Stability against breakup of charges (+2, −3, +3, −2) of masses (5, 5, 1, 1)

Four point charges move in continuous three-dimensional space, with H = Σ pᵢ²/2mᵢ + Σᵢ<ⱼ qᵢqⱼ/rᵢⱼ and ħ = 1. Particles 1 to 4 have charges +2, −3, +3, −2 and masses 5, 5, 1, 1. E is the bottom of the spectrum, at zero total momentum. Labels such as 12 name groups of particles. Is there a bound state, and by how much?

All bounds are rounded outwards (lower ones down, upper ones up), with T and the required −V rounded up. Percentages come from the printed numbers and, except the first trial function's, are rounded down.

By the HVZ theorem the continuum starts at the lowest breakup into two fragments. A trial energy proves binding only against lower bounds on those. A fragment with no attraction counts as 0, and a pair with attraction −g/r and ν = 1/mᵢ + 1/mⱼ has −g²/(2ν). Triples are bounded below by a verified local energy (Barta) or by their pairs. Upper bounds come from Gaussians or from their own breakups. Rounded outwards:
12: g = 6, ν = 0.4, energy −45
14: g = 4, ν = 1.2, energy [−6.667, −6.666]
23: g = 9, ν = 1.2, energy −33.75
34: g = 6, ν = 2, energy −9
123: [−50.376, −50.241], at least 11% below its pair 12
124: [−45.055, −45.000], not shown to be below its pair 12
134: [−9.016, −9.000], not shown to be below its pair 34
234: [−33.805, −33.750], not shown to be below its pair 23

The breakups are:
fragments | their charges | energy
12 + 34 | −1, +1 | −54
123 + 4 | +2, −2 | [−50.376, −50.241]
124 + 3 | −3, +3 | [−45.055, −45.000]
14 + 23 | 0, 0 | [−40.417, −40.416]
234 + 1 | −2, +2 | [−33.805, −33.750]
134 + 2 | +3, −3 | [−9.016, −9.000]
13 + 24 | +5, −5 | 0
The lowest is 12 + 34. If the lowest breakup has oppositely charged fragments, their 1/r tail binds them. So it's enough to get below the breakups whose fragments aren't oppositely charged, which lie at or above −40.417 (14 + 23). The fragments 12 + 34 already do, so the system is bound whatever a trial function gives.

A first trial function is exp(−Σ aᵢⱼrᵢⱼ²), with a₁₂ = 63, a₁₄ = 0.33, a₂₃ = 0.75, a₃₄ = 2.2 and the rest zero. Its kinetic energy is (3/2)Σaν ≈ (3/2)(63 × 0.4 + 0.33 × 1.2 + 0.75 × 1.2 + 2.2 × 2) ≈ 46.3. Each ⟨1/r⟩ is √(8/(πΩ)), where Ω is the pair's resistance in a network of conductances aᵢⱼ: Ω₁₂ = 0.01582, Ω₁₃ = 0.9726, Ω₁₄ = 1.131, Ω₂₃ = 0.9656, Ω₂₄ = 1.127, Ω₃₄ = 0.4118. The potential energy is −6 × 12.69 + 6 × 1.618 − 4 × 1.501 − 9 × 1.624 + 6 × 1.503 − 6 × 2.487 ≈ −93.0. The total, about −46.7, is 14% short of −54.000.

Sums of such Gaussians, with every aᵢⱼ locally optimized as a random search adds terms, under a growing cap on their widths, give in ball arithmetic the upper bounds U. Margins are relative, and rounded down.
Gaussians | U | margin below −54.000 | seconds
1 | −46.6 | −13.8% | 0.02
3 | −53.1 | −1.67% | 0.06
8 | −55.2 | 2.22% | 0.2
20 | −56.061 | 3.81% | 0.7
60 | −56.276 | 4.21% | 2.2
200 | −56.297 | 4.25% | 10
With one Gaussian, this search's gain over the function above is lost in the rounding.

U first passes −54.000 with eight Gaussians. The system is bound, by at least 2.29. A separate splitting of H into triples gives E ≥ −58.41, so the binding energy is at most 4.41.

In the last trial state (⟨1/r⟩ is rounded so as to raise the energy, and ⟨r⟩ is uncertified):
pairs | qᵢqⱼ | ⟨1/r⟩ | ⟨r⟩ | ⟨r⟩ of the pair alone
12 | −6 | 14.465 | 0.106 | 0.100
13 | +6 | 3.0443 | 0.483 | –
14 | −4 | 2.0403 | 0.657 | 0.450
23 | −9 | 3.4857 | 0.470 | 0.200
24 | +6 | 2.0026 | 0.657 | –
34 | −6 | 2.7576 | 0.545 | 0.500
Its potential energy is thus V ≤ −112.58, and its kinetic energy is found to be T ≤ 105.89/m₁ + 110.46/m₂ + 8.9049/m₃ + 4.1256/m₄. For other masses the same state, best dilated, gives E ≤ −V²/(4T). That proves binding if it's below each breakup whose fragments don't have opposite charges, since a 1/r tail binds any that do. For example:
change | T | E ≤ | those breakups ≥ | verdict
m₁ × 0.8 | 61.595 | −51.44 | −40.15 (14 + 23) | bound
m₁ × 1.25 | 52.065 | −60.85 | −40.65 (14 + 23) | bound
m₂ × 0.8 | 61.824 | −51.25 | −39.07 (14 + 23) | bound
m₂ × 1.25 | 51.883 | −61.07 | −41.59 (14 + 23) | bound
m₃ × 0.8 | 58.527 | −54.13 | −34.60 (14 + 23) | bound
m₃ × 1.25 | 54.520 | −58.11 | −47.17 (14 + 23) | bound
m₄ × 0.8 | 57.332 | −55.26 | −39.27 (14 + 23) | bound
m₄ × 1.25 | 55.476 | −57.11 | −41.75 (14 + 23) | bound
At the original masses it's enough that −V ≥ 110.28 > √(4 × 56.301 × 54.000). The repulsions add up to at most 30.29 and can only raise thresholds, so they could all be 7.5% stronger.